An organic radical with 19 nuclei, in a field

An electron spin 1/2 has H = 300 Sᶻ + Σ A S·I (model values, MHz) with 1 × ¹⁴N (I = 1, A = 40), 9 × ¹⁹F (I = 1/2, A = 24) and 9 × ²H (I = 1, A = 20). Bound the lowest energy E at M = Sᶻ + Σ Iᶻ = −11, 0 and 5.

Bounds are rounded outwards (lower ones down, upper ones up), and the pieces' minima and the coefficients in Hψ/ψ are rounded down. Gains and percentages come from the printed bounds.

A star of bonds has no sign problem, so by Perron–Frobenius each group's total spin K is maximal in the lowest state, K = (1, 9/2, 9). Give each a piece A S·K + βSᶻ − μm, with m = Sᶻ + Kᶻ. These sum to H − μM if Σβ = 300 + 2μ, and then E ≥ μM + the sum of their minima. Their lower Breit–Rabi levels are −A/4 − μm − ½√(A²(K+½)² + 2Aβm + β²), or AK/2 ± β/2 − μm in the stretched states m = ±(K+½). With μ = 0, β = (135, 102, 63) gives E ≥ −92.500 − 111.343 − 128.985 = −332.828 at every M.

Barta's bound is E ≥ min Hψ/ψ for any ψ > 0, with the off-diagonal elements made negative. View a group as 2K qubits with n up, and take ψ = Π zⁿ. To the diagonal energy, flip-flops add −Σ|A|z(2K − n)/2 with the electron up, and −Σ|A|n/(2z) with it down.

M = −11. The basis state Sᶻ = −1/2, Kᶻ = (1, −5/2, −9) gives E ≤ −(300 + 40×1 − 24×5/2 − 20×9)/2 = −50. With μ = −12 the minima are:
  A = 40, β = 30, at m = −1/2: −10 − 6 − ½√(60² − 1200 + 30²) ≥ −44.723
  A = 24, β = 90, at m = −3: −6 − 36 − ½√(120² − 12960 + 90²) ≥ −90.837
  A = 20, β = 156, at m = −13/2: −5 − 78 − ½√(190² − 40560 + 156²) ≥ −153.492
So E ≥ −44.723 − 90.837 − 153.492 + 132 = −157.052. With z = (1.15, 0.472, 0.365), Hψ/ψ is at least:
  electron up, Σn = 3: −176.676 + 43n₁ + 17.664n₂ + 13.65n₃, least at (0, 0, 3): −135.726
  electron down, Σn = 4: 14 − 37.392n₁ − 37.424n₂ − 37.398n₃, least at (0, 4, 0): −135.696
So E ≥ −135.726 by Barta. Diagonalizing 21 states certifies [−126.593, −126.592], with ⟨Kᶻ⟩ ≈ (−0.41, −3.26, −7.21).

M = 0. The basis state Sᶻ = −1/2, Kᶻ = (1, 9/2, −5) gives E ≤ −(300 + 40×1 + 24×9/2 − 20×5)/2 = −174. With μ = −7 the minima are:
  A = 40, β = 26, at m = 1/2: −10 + 3.5 − ½√(60² + 1040 + 26²) ≥ −42.956
  A = 24, β = 92, at m = 0: −6 − ½√(120² + 92²) ≥ −81.605
  A = 20, β = 168, at m = −1/2: −5 − 3.5 − ½√(190² − 3360 + 168²) ≥ −131.955
So E ≥ −42.956 − 81.605 − 131.955 = −256.516. With z = (2.08, 2.08, 2.08), Hψ/ψ is at least:
  electron up, Σn = 14: −696.24 + 61.6n₁ + 36.96n₂ + 30.8n₃, least at (0, 0, 14): −265.04
  electron down, Σn = 15: 14 − 29.616n₁ − 17.77n₂ − 14.808n₃, least at (2, 9, 4): −264.394
So E ≥ −265.04 by Barta. Diagonalizing 60 states certifies [−234.249, −234.248], with ⟨Kᶻ⟩ ≈ (0.43, 0.52, −0.61).

M = 5. The basis state Sᶻ = −1/2, Kᶻ = (1, 9/2, 0) gives E ≤ −(300 + 40×1 + 24×9/2)/2 = −224. With μ = −6 the minima are:
  A = 40, β = 39, at m = 1/2: −10 + 3 − ½√(60² + 1560 + 39²) ≥ −47.869
  A = 24, β = 82, at m = 1: −6 + 6 − ½√(120² + 3936 + 82²) ≥ −79.152
  A = 20, β = 167, at m = 5/2: −5 + 15 − ½√(190² + 16700 + 167²) ≥ −132.030
So E ≥ −47.869 − 79.152 − 132.030 − 30 = −289.051. With z = (2.7, 3.7, 4.6), Hψ/ψ is at least:
  electron up, Σn = 19: −1349.6 + 74n₁ + 56.4n₂ + 56n₃, least at (0, 1, 18): −285.2
  electron down, Σn = 20: 14 − 27.408n₁ − 15.244n₂ − 12.174n₃, least at (2, 9, 9): −287.578
So E ≥ −287.578 by Barta. Diagonalizing 56 states certifies [−268.429, −268.428], with ⟨Kᶻ⟩ ≈ (0.67, 2.05, 2.69).

Each bound's distance from the upper end of E's enclosure, relative to that end's gain below the basis state. The last two bounds optimize a log ψ that is quadratic in the n's:
M | gain | pieces | Barta | quadratic, lower | quadratic, upper
−11 | 76.592 | 40% | 12% | −126.633 (0.054%) | −126.592 (<0.01%)
0 | 60.248 | 37% | 51% | −234.78 (0.88%) | −234.247 (<0.01%)
5 | 44.428 | 46% | 43% | −269.10 (1.5%) | −268.426 (<0.01%)